Spectral gap of a quantum graph with 14 vertices and 20 wires

The wires are AD, BC, CE, DE, DF, FG, HN, JK, KL of length 1; AB, AE, BL, CM, EL, FL, GH, GJ, HI, IJ, IK of length 2. The Hamiltonian is −d²/dx², with ψ continuous and outgoing slopes that add up to zero at each vertex, so λ₁ = 0. Bound the gap λ₂. Which wire's length matters most?

Bounds are rounded outwards (lower ones down, upper ones up). Percentages and ratios come from the printed bounds.

Cutting CM or HN disconnects the graph, so rearrangement compares it only with an interval of the same length 31 (Nicaise): λ₂ ≥ π²/961 ≥ 0.0102.

From above, take ψ linear on each wire, with A = −7, B = −8, C = −9, D = −5, E = −7, F = 0, G = 5, H = 11, I = 10, J = 7, K = 5, L = −2, M = −12, N = 12.

wire | ℓ | ∫ψ′² | ∫ψ | ∫ψ²
AB | 2 | 1/2 | −15 | 338/3
AD | 1 | 4 | −6 | 109/3
AE | 2 | 0 | −14 | 98
BC | 1 | 1 | −17/2 | 217/3
BL | 2 | 18 | −10 | 56
CE | 1 | 4 | −8 | 193/3
CM | 2 | 9/2 | −21 | 222
DE | 1 | 4 | −6 | 109/3
DF | 1 | 25 | −5/2 | 25/3
EL | 2 | 25/2 | −9 | 134/3
FG | 1 | 25 | 5/2 | 25/3
FL | 2 | 2 | −2 | 8/3
GH | 2 | 18 | 16 | 134
GJ | 2 | 2 | 12 | 218/3
HI | 2 | 1/2 | 21 | 662/3
HN | 1 | 1 | 23/2 | 397/3
IJ | 2 | 9/2 | 17 | 146
IK | 2 | 25/2 | 15 | 350/3
JK | 1 | 4 | 6 | 109/3
KL | 1 | 49 | 3/2 | 19/3
all | 31 | 192 | 1/2 | 1627

With its mean removed, λ₂ ≤ 192/(1627 − (1/2)²/31) = 7936/67249 ≤ 0.1181.

On all such functions, ∫ψ′² − 0.114∫ψ² has the diagonal (1.81, 1.81, 2.348, 2.886, 2.772, 2.348, 1.81, 1.81, 1.272, 1.81, 2.348, 2.234, 0.424, 0.962) and the off-diagonals −1.019 for ℓ = 1 and −0.538 for ℓ = 2. Of its pivots 1.81, 1.65, 1.72, 2.24, 0.900, 1.38, 1.06, 1.54, 1.08, 1.12, 0.490, −8.69, 0.274, 0.029, one is negative, so these functions' gap exceeds 0.114. The rest of a general ψ vanishes at the vertices, adds its energy without a cross term, and costs at least π²/4. By Cauchy–Schwarz, 1/λ₂ ≤ 1/0.114 + 4/π², so λ₂ ≥ 0.1089. Dividing the wires into equal elements, the same two arguments give:

length | nodes | lower | upper | width/upper | time
1 | 25 | 0.1128 | 0.1142 | 1.2% | 1 ms
1/2 | 56 | 0.11299 | 0.11332 | 0.29% | 3 ms
1/4 | 118 | 0.113035 | 0.113117 | 0.072% | 8 ms
1/8 | 242 | 0.113046 | 0.113067 | 0.019% | 40 ms

On a wire of length ℓ, a solution of energy k² is fixed by its end values, which allows an exact count. The number of levels below k² is Σ⌊kℓ/π⌋ plus the number of negative Gaussian pivots of the vertex matrix with diagonal Σ cot kℓ and off-diagonals −1/sin kℓ.

Here every kℓ is below π, so only the pivots count.

k | pivots, A to N | count
0.33622 | 5.37, 4.89, 5.10, 6.64, 2.63, 4.07, 3.12, 4.55, 3.20, 3.27, 1.32, −30.1, 0.787, 0.00024 | 1
0.33623 | 5.37, 4.89, 5.10, 6.64, 2.63, 4.07, 3.12, 4.55, 3.20, 3.27, 1.32, −30.1, 0.787, −1.1×10⁻⁵ | 2

The count alone gives 0.1130438 ≤ λ₂ ≤ 0.1130507, and its lower bound is 11 times the first one. The elements' best lower bound is sharper, so in all 0.113046 ≤ λ₂ ≤ 0.1130507.

Shortening a wire cannot lower λ₂. Here each in turn loses a length of 1/2.

wire | trial ψ at its vertices | new λ₂ ≥ | new λ₂ ≤ | change of midpoint
KL | 5, −2 | 0.12642 | 0.12643 | +12%
BL | −8, −2 | 0.11722 | 0.11723 | +3.7%
GH | 5, 11 | 0.11825 | 0.11826 | +4.6%
DF | −5, 0 | 0.12149 | 0.12150 | +7.5%
EL | −7, −2 | 0.11634 | 0.11635 | +2.9%
FG | 0, 5 | 0.12393 | 0.12394 | +9.6%
IK | 10, 5 | 0.11717 | 0.11718 | +3.7%
CM | −9, −12 | 0.11718 | 0.11719 | +3.7%
IJ | 10, 7 | 0.11624 | 0.11625 | +2.8%
AD | −7, −5 | 0.11601 | 0.11602 | +2.6%
CE | −9, −7 | 0.11670 | 0.11671 | +3.2%
DE | −5, −7 | 0.11555 | 0.11556 | +2.2%
FL | 0, −2 | 0.11320 | 0.11321 | +0.14%
GJ | 5, 7 | 0.11470 | 0.11472 | +1.5%
JK | 7, 5 | 0.11625 | 0.11626 | +2.8%
AB | −7, −8 | 0.11519 | 0.11520 | +1.9%
BC | −8, −9 | 0.11608 | 0.11609 | +2.7%
HI | 11, 10 | 0.11722 | 0.11723 | +3.7%
HN | 11, 12 | 0.11740 | 0.11741 | +3.9%
AE | −7, −7 | 0.11495 | 0.11496 | +1.7%

Among these, the largest rise is 12%, for KL.